Anisotropic chiral Rabi model with a Stark term: which of two sectors lies lower

A doublet (σz = ±1, σ₊ = σ₋† = |↑⟩⟨↓|) couples to untruncated oscillators a and b. In units of a's quantum,
H = a†a + b†b + 0.1σz + 0.5σz a†a + 0.6(aσ₊ + a†σ₋) + 0.8(b†σ₊ + bσ₋).
E₁ is the lowest energy among the states that H connects to |0,0,↓⟩ (no quanta in a, none in b), and E₂ the same for |0,0,↑⟩. Enclose E₂ − E₁.

Bounds, which may include a small safety margin, are rounded outwards (lower ones down, upper ones up), and pivots are rounded down. Gaps come from the printed numbers.

First sector. aσ₊ annihilates |0,0,↓⟩, and b†σ₊ and a†σ₋ alternately generate |0,0,↓⟩, |0,1,↑⟩, |1,1,↓⟩, |1,2,↑⟩, |2,2,↓⟩, …. In this chain d(n) = ⟨n|H|n⟩ and β(n) = ⟨n−1|H|n⟩², counting sites from 0.
|j,j,↓⟩: d(2j) = j + j − 0.1 − 0.5j = 1.5j − 0.1, β(2j) = 0.36j.
|j,j+1,↑⟩: d(2j+1) = j + (j+1) + 0.1 + 0.5j = 2.5j + 1.1, β(2j+1) = 0.64(j+1).
Thus d = −0.1, 1.1, 1.4, 3.6, 2.9, 6.1, 4.4, 8.6, … and β = 0, 0.64, 0.36, 1.28, 0.72, 1.92, 1.08, 2.56, ….

Second sector. bσ₋ annihilates |0,0,↑⟩, and a†σ₋ and b†σ₊ alternately generate |0,0,↑⟩, |1,0,↓⟩, |1,1,↑⟩, |2,1,↓⟩, |2,2,↑⟩, ….
|j,j,↑⟩: d(2j) = j + j + 0.1 + 0.5j = 2.5j + 0.1, β(2j) = 0.64j.
|j+1,j,↓⟩: d(2j+1) = (j+1) + j − 0.1 − 0.5(j+1) = 1.5j + 0.4, β(2j+1) = 0.36(j+1).
Thus d = 0.1, 0.4, 2.6, 1.9, 5.1, 3.4, 7.6, 4.9, … and β = 0, 0.36, 0.64, 0.72, 1.28, 1.08, 1.92, 1.44, ….

In the first sector, ψ = (20, −11, 4, −1) has Σψ² = 538 and Σdψ² = −40 + 133.1 + 22.4 + 3.6 = 119.1, and the links subtract 2(220√0.64 + 44√0.36 + 4√1.28) ≥ 413.85, so ⟨H⟩ ≤ (119.1 − 413.85)/538 ≤ −0.547. For any weight q > 0, a link can lower the energy by at most qψ(n)² + (β/q)ψ(n−1)², by a completed square. So H ≥ diag R, with R(n) = d(n) − q(n) − β(n+1)/q(n+1) and q(0) = 0. In the second sector, q(2j) = 2j and q(2j+1) = j+1 give
R(2j) = 2.5j + 0.1 − 2j − 0.36 = 0.5j − 0.26,
R(2j+1) = 1.5j + 0.4 − (j+1) − 0.32 = 0.5j − 0.92.
Beyond site 4, R(n) ≥ R(5) = 0.08 ≥ x = −0.469, so there the pivots of H − x, eliminated inwards by p(n) = d(n) − x − β(n+1)/p(n+1), are at least q(n). From q(5) = 3, rounding down:
p(4): 5.569 − 1.08/3 → 5.209
p(3): 2.369 − 1.28/5.209 → 2.123
p(2): 3.069 − 0.72/2.123 → 2.729
p(1): 0.869 − 0.64/2.729 → 0.634
p(0): 0.569 − 0.36/0.634 → 0.001
All are positive, so E₂ ≥ −0.469 > −0.547 ≥ E₁.

Conversely, for E₂, ψ = (50, −47, 14, −6, 1) has Σψ² = 4942 and Σdψ² = 250 + 883.6 + 509.6 + 68.4 + 5.1 = 1716.7, and the links subtract 2(2350√0.36 + 658√0.64 + 84√0.72 + 6√1.28) ≥ 4028.9, so ⟨H⟩ ≤ (1716.7 − 4028.9)/4942 ≤ −0.467. For E₁, q(2j) = 1.25j and q(2j+1) = 1.25(j+1) give
R(2j) = 1.5j − 0.1 − 1.25j − 0.512 = 0.25j − 0.612,
R(2j+1) = 2.5j + 1.1 − 1.25(j+1) − 0.288 = 1.25j − 0.438.
Beyond site 3, R(n) ≥ R(4) = −0.112 ≥ x = −0.55, and from q(4) = 2.5:
p(3): 4.15 − 0.72/2.5 → 3.862
p(2): 1.95 − 1.28/3.862 → 1.618
p(1): 1.65 − 0.36/1.618 → 1.427
p(0): 0.45 − 0.64/1.427 → 0.001
Hence 0.078 ≤ E₂ − E₁ ≤ −0.467 + 0.55 = 0.083.

With more digits, and the two gaps' sum relative to the splitting of about 0.0805:
last site kept | E₁ | E₂ | both gaps/splitting | decided | time
1 | [−0.565, −0.499] | [−0.52, −0.36] | 2.8 | no | 7 ms
2 | [−0.556, −0.540] | [−0.469, −0.456] | 0.36 | yes | 5 ms
3 | [−0.54876, −0.54803] | [−0.4687, −0.4668] | 0.033 | yes | 6 ms
4 | [−0.548644, −0.548548] | [−0.468156, −0.468057] | 0.0024 | yes | 7 ms
5 | [−0.5486005, −0.5485979] | [−0.4681392, −0.4681319] | 1.2e-4 | yes | 5 ms
So 0.0804587 ≤ E₂ − E₁ ≤ 0.0804686 from the last row, against 0.2 without the coupling. The last row's upper states have ⟨a†a⟩ ≈ 0.0346, ⟨b†b⟩ ≈ 0.268 and ⟨σz⟩ ≈ −0.533, against ⟨a†a⟩ ≈ 0.503, ⟨b†b⟩ ≈ 0.0456 and ⟨σz⟩ ≈ 0.085 (uncertified).

With the couplings scaled by λ:
λ | E₂ − E₁
0.25 | [0.168, 0.169]
0.5 | [0.122, 0.123]
0.75 | [0.0937, 0.0938]
1 | [0.0804, 0.0805]
1.25 | [0.0771, 0.0772]
1.5 | [0.0793, 0.0794]
2 | [0.0894, 0.0895]